Eight spin-polarized electrons on Haldane's sphere at 2l = 17 with V₁ repulsion

N = 8 spin-polarized electrons share the 18 orbitals of one Landau level on a sphere, a finite shell with l = 17/2. That is the value 2l = 2 N + 1 of the anti-Pfaffian ν = 1/2 state. With n_m the number of pairs of angular momentum 2l − m (m odd), and Haldane's pseudopotentials V_m as coefficients,
H = n₁.
Bound the ground-state energy E.

Bounds are rounded outwards (lower ones down, upper ones up). Gaps come from the printed numbers.

The 9 numbers n_m ≥ 0 sum to 28. Spread evenly over the pair states they give 6.04, the mean energy of all 43,758 states. The occupations 100001111000001110 of the L_z orbitals give E ≤ 3.36. An unrestricted determinant (60 ms) gives E ≤ 2.97. The best vector in 1,514 occupation states (40 ms) gives E ≤ 1.76. Gaps to the best upper bound are given as shares of the 4.28 gained below that mean.

Minimizing ⟨H⟩ over mean n_m, under conditions that every state obeys, bounds E from below. The rank-k density multipole has the square G_k = 8 + 2 Σ R_k(m) n_m ≥ 0, where the 6j symbol in R_k(m) = 18(−1)^m{17/2 17/2 17−m; 17/2 17/2 k} makes it a polynomial in x = (17 − m)(18 − m)/161.5 − 1: R₁ = x, R₂ = (969 x² + 6 x − 323)/640.
The G_k with k ≤ 10 leave the bound at the trivial 0. So does the full linear program, which leaves a gap of 41%.

For cubic O, O†O + OO† has no three-body part, so it constrains the n_m too. Its positivity for O = a†a†a† (T1: 21 blocks up to 3×3, 20 ms) gives 0.36 (gap 33%). Adding O = a†a†a (T2: 25 blocks up to 9×9, 60 ms) gives 1.20 (gap 13%). In all, 1.20 ≤ E ≤ 1.76, with the lower bound from the run with T2, whose own certificate isn't printed.

The mean n_m at each optimum, and the structure factor from all the unrounded n_m (uncertified):
m | x | spread evenly | linear program | + T1, T2 | best trial
1 | 0.68 | 6.04 | 0 | 1.21 | 1.75
3 | 0.30 | 5.31 | 12.32 | 10.54 | 9.45
5 | −0.03 | 4.58 | 5.35 | 4.20 | 4.57
7 | −0.32 | 3.84 | 0 | 1.87 | 2.66
9 | −0.55 | 3.11 | 2.37 | 3.60 | 3.35
11 | −0.74 | 2.38 | 5.62 | 3.95 | 3.38
13 | −0.88 | 1.65 | 2.34 | 2.19 | 2.04
15 | −0.96 | 0.92 | 0 | 0.43 | 0.70
17 | −1.00 | 0.18 | 0 | 0.00 | 0.09
G_k/8 for k = 1, …, 12, linear program: 0, 0, 0, 0.89, 2.79, 1.00, 0.66, 0.60, 0, 0.12, 0.17, 0.41.
+ T1, T2: 0.00, 0.13, 0.30, 0.78, 2.09, 1.16, 0.69, 0.41, 0.23, 0.22, 0.36, 0.60.
Best trial: 0.03, 0.16, 0.36, 0.90, 1.73, 1.10, 0.71, 0.46, 0.31, 0.31, 0.41, 0.56.

With the same H and other fluxes:
2l | E ≥ | E ≤
15 | 2.54 | 2.96
16 | 1.83 | 2.00
17 | 1.20 | 1.76
18 | 0.64 | 1.37
The cusp E(16) + E(18) − 2E(17) lies between −1.05 and 0.97, which leaves its sign open.